Casimir inequalities for a spin-1 Heisenberg strip with three sites, one triangle and one square per cell

Each cell n ∈ ℤ has spins aₙ, bₙ and cₙ of length 1 (ħ = 1), and

H = Σₙ [2 (aₙ·bₙ + aₙ·bₙ₊₁ + bₙ·cₙ₊₁ + cₙ·aₙ₊₂) + 3 (aₙ·cₙ + cₙ·bₙ₊₁)].

Bound the ground-state energy per cell, e, in exact rationals by adding angular momenta.

Bounds are rounded outwards (lower ones down, upper ones up), but a fraction's decimal after ≈ is rounded to the nearest. The gap and percentages come from the printed bounds, and the one after “at most” is rounded up.

Averaged over n, let x = ⟨aₙ·bₙ⟩, y = ⟨aₙ·cₙ + cₙ·bₙ₊₁⟩/2, z = ⟨aₙ·bₙ₊₁⟩ and u = ⟨bₙ·cₙ₊₁ + cₙ·aₙ₊₂⟩/2, so that e = 2x + 6y + 2z + 4u. A block here is two groups of spins, with one coupling inside each and one between them. The pairs in a group of total length A add up to [A(A + 1) − Σs(s + 1)]/2, and groups of lengths A ≥ B have a scalar product in [−B(A + 1), AB]. A block's lowest level, averaged over its images under the lattice's symmetries, is a linear inequality on the means, and a linear program combines these.

Single bonds give x ≥ −2, y ≥ −2, z ≥ −2 and u ≥ −2, so e ≥ −4 − 12 − 4 − 8 = −28.

Blocks of three spins:
- b₁·(a₁ + c₂) ≥ −1×(2 + 1), so x + u ≥ −3 (the last optimum had −4).
- (a₁ + c₁ + b₂)² ≥ 0 puts its three pairs' sum at or above (0 − 3×2)/2, so 2y + z ≥ −3 (was −6).
- With a₁ + b₂ of length 0, 1 or 2, 2 c₁·(a₁ + b₂) + a₁·b₂ is at least 0 − 2 = −2, −4 − 1 = −5 or −6 + 1 = −5, so 4y + z ≥ −5 (was −10).
- c₂·(b₁ + a₄) ≥ −1×(2 + 1), so u ≥ −3/2 (was −2).
Then e = 2(x + u) + (2y + z) + (4y + z) + 2u ≥ −6 − 3 − 5 − 3 = −17. An optimal point is x = −3/2, y = −1, z = −1, u = −3/2. Such blocks of four, five or six gain nothing in x, y, z and u alone.

Bring in the uncoupled p = ⟨bₙ·aₙ₊₁⟩ and q = ⟨aₙ·aₙ₊₂ + bₙ·bₙ₊₂⟩/2, which must cancel in the end:
- With a₁ + a₂ + b₂ of length 0, 1, 2 or 3, −a₃·(a₁ + a₂ + b₂) + a₁·a₂ + a₁·b₂ + a₂·b₂ is at least 0 − 3 = −3, −1 − 2 = −3, −2 + 0 = −2 or −3 + 3 = 0, so x + z − p − q ≥ −3.
- With a₁ + b₂ + a₃ of length 0, 1, 2 or 3, 3 c₁·(a₁ + b₂ + a₃) + a₁·b₂ + a₁·a₃ + b₂·a₃ is at least 0 − 3 = −3, −6 − 2 = −8, −9 + 0 = −9 or −12 + 3 = −9, so 6y + z + 3u + p + q ≥ −9.
Then e = (x + z − p − q) + (x + u) + (6y + z + 3u + p + q) ≥ −3 − 3 − 9 = −15. An optimal point is x = −2, y = −1, z = −1/2, u = −1, p = −1/3, q = 5/6.

Bring in the uncoupled r = ⟨aₙ·aₙ₊₁ + bₙ·bₙ₊₁⟩/2 and t = ⟨bₙ·aₙ₊₃⟩, which must cancel in the end:
- With a₁ + b₂ of length 0, 1 or 2, (a₁ + b₂)·(b₁ + c₁ + a₂) + 2 a₁·b₂ is at least 0 − 4 = −4, −4 − 2 = −6 or −8 + 2 = −6, so x + y + z + r ≥ −3.
- With a₁ + b₁ + c₁ of length 0, 1, 2 or 3, −a₂·(a₁ + b₁ + c₁) + a₁·b₁ + a₁·c₁ + b₁·c₁ is at least 0 − 3 = −3, −1 − 2 = −3, −2 + 0 = −2 or −3 + 3 = 0, so x + y − p − r ≥ −3.
- With a₁ + a₂ + b₂ of length 0, 1, 2 or 3, −2 a₃·(a₁ + a₂ + b₂) + a₁·a₂ + a₁·b₂ + a₂·b₂ is at least 0 − 3 = −3, −2 − 2 = −4, −4 + 0 = −4 or −6 + 3 = −3, so x + z − 2p − 2q − r ≥ −4.
- With b₁ + a₂ + b₃ + a₄ of length 0, 1, 2, 3 or 4, 3 c₂·(b₁ + a₂ + b₃ + a₄) + b₁·a₂ + b₁·b₃ + b₁·a₄ + a₂·b₃ + a₂·a₄ + b₃·a₄ is at least −4, −9, −10, −10 or −9, so 6y + z + 6u + 2p + 2q + t ≥ −10.
- With b₁ + a₂ + b₃ + a₄ of length 0, 1, 2, 3 or 4, 4 c₂·(b₁ + a₂ + b₃ + a₄) + b₁·a₂ + b₁·b₃ + b₁·a₄ + a₂·b₃ + a₂·a₄ + b₃·a₄ is at least −4, −11, −13, −14 or −14, so 8y + z + 8u + 2p + 2q + t ≥ −14.
- With b₁ + a₂ of length 0, 1 or 2, −2 a₄·(b₁ + a₂) + b₁·a₂ is at least 0 − 2 = −2, −2 − 1 = −3 or −4 + 1 = −3, so p − 2q − 2t ≥ −3.
- b₁·a₄ ≤ 1×1, so t ≤ 1.
Then e = (x + y + z + r) + (7/11)(x + y − p − r) + (4/11)(x + z − 2p − 2q − r) + (4/33)(6y + z + 3u + p + q) + (8/33)(6y + z + 6u + 2p + 2q + t) + (3/11)(8y + z + 8u + 2p + 2q + t) + (7/33)(p − 2q − 2t) − (1/11)t ≥ −3 − 21/11 − 16/11 − 12/11 − 80/33 − 42/11 − 7/11 − 1/11 = −476/33 ≈ −14.4242. An optimal point is x = −50/33, y = −35/33, z = −7/11, u = −31/33, p = 7/33, q = 20/33, r = 7/33, t = 1.

All two-group blocks of up to six among nine consecutive spins (ordered a₁, b₁, c₁, a₂, …), with 16 unknowns, give e ≥ −14.0480 from 16 inequalities, a separate certificate that is not printed. The uncoupled p, q, r and t were picked with hindsight, by trying subsets of the means in this program's certificate.

From above, take products of blocks in which two groups at full length are coupled to their least total spin. The projection theorem gives the moments, and a bond between blocks has their product. Periods of 1, 2 and 3 cells were searched.
- Single spins, repeated every two cells: point a₁, b₂, c₂ up and b₁, c₁, a₂ down. Then x = −1, y = −1, z = 1 and u = −1, so e ≤ −10.
- Pairs: nothing lower was found.
- Up to four spins, repeated every two cells: couple b₁ + c₁ (spin 2) with a₁ to total spin 1, pointing up, so that, for example, ⟨a₁·b₁⟩ = −3/2, ⟨bᶻ₁⟩ = 3/4 and ⟨aᶻ₁⟩ = −1/2; likewise b₂ + c₂ with a₂, pointing down. Then x = −3/2, y = (−2×3/2 − 2×9/16)/4 = −33/32, z = 3/8 and u = (−2×9/16 − 2×3/8)/4 = −15/32, so e ≤ −165/16 = −10.3125.

Numerically, locally translation-invariant density matrices on 7 spins certify e ≥ −14.348 (0.9 s for the best cluster tried), and a matrix-product state of bond dimension 32 certifies e ≤ −12.762 (3 s). The gap between the rational bounds −14.0480 (from all two-group blocks) and −165/16 is 3.74, about 29% of |e| ≈ 12.762. By the numerical bounds, the rational lower bound's own error is at most 35% of that gap.

The matrix-product state has x = −1.3430, y = −1.2232, z = 0.7757, u = −1.0721, p = 0.8452, q = 0.7618, r = −0.7567 and t = 0.7111 (uncertified). Its excess over −476/33, which includes its own error, is the sum of each inequality's slack times its multiplier:

inequality | slack | multiplier | product
x + y + z + r ≥ −3 | 0.4528 | 1 | 0.4528
x + y − p − r ≥ −3 | 0.3453 | 7/11 | 0.2197
x + z − 2p − 2q − r ≥ −4 | 0.9754 | 4/11 | 0.3547
6y + z + 3u + p + q ≥ −9 | 0.8272 | 4/33 | 0.1003
6y + z + 6u + 2p + 2q + t ≥ −10 | 0.9290 | 8/33 | 0.2252
8y + z + 8u + 2p + 2q + t ≥ −14 | 0.3384 | 3/11 | 0.0923
p − 2q − 2t ≥ −3 | 0.8994 | 7/33 | 0.1908
t ≤ 1 | 0.2889 | 1/11 | 0.0263

These products, from the rounded means, add up to 1.6621.

With coupling J on the x, z and u bonds, e = Jx + 6y + Jz + 2Ju. Keep to coupled pairs. Other blocks then matter too, and give z ≤ 1, 2y + u ≥ −4, x + y + u ≥ −4, y + u ≥ −5/2, y + z ≥ −2 and x + z + u ≥ −4.

J | optimal x, y, z, u | e ≥
0 to 1 | −3/2, −3/2, 1, −1 | −9 − (5/2)J
1 to 12 | −3/2, −1, −1, −3/2 | −6 − (11/2)J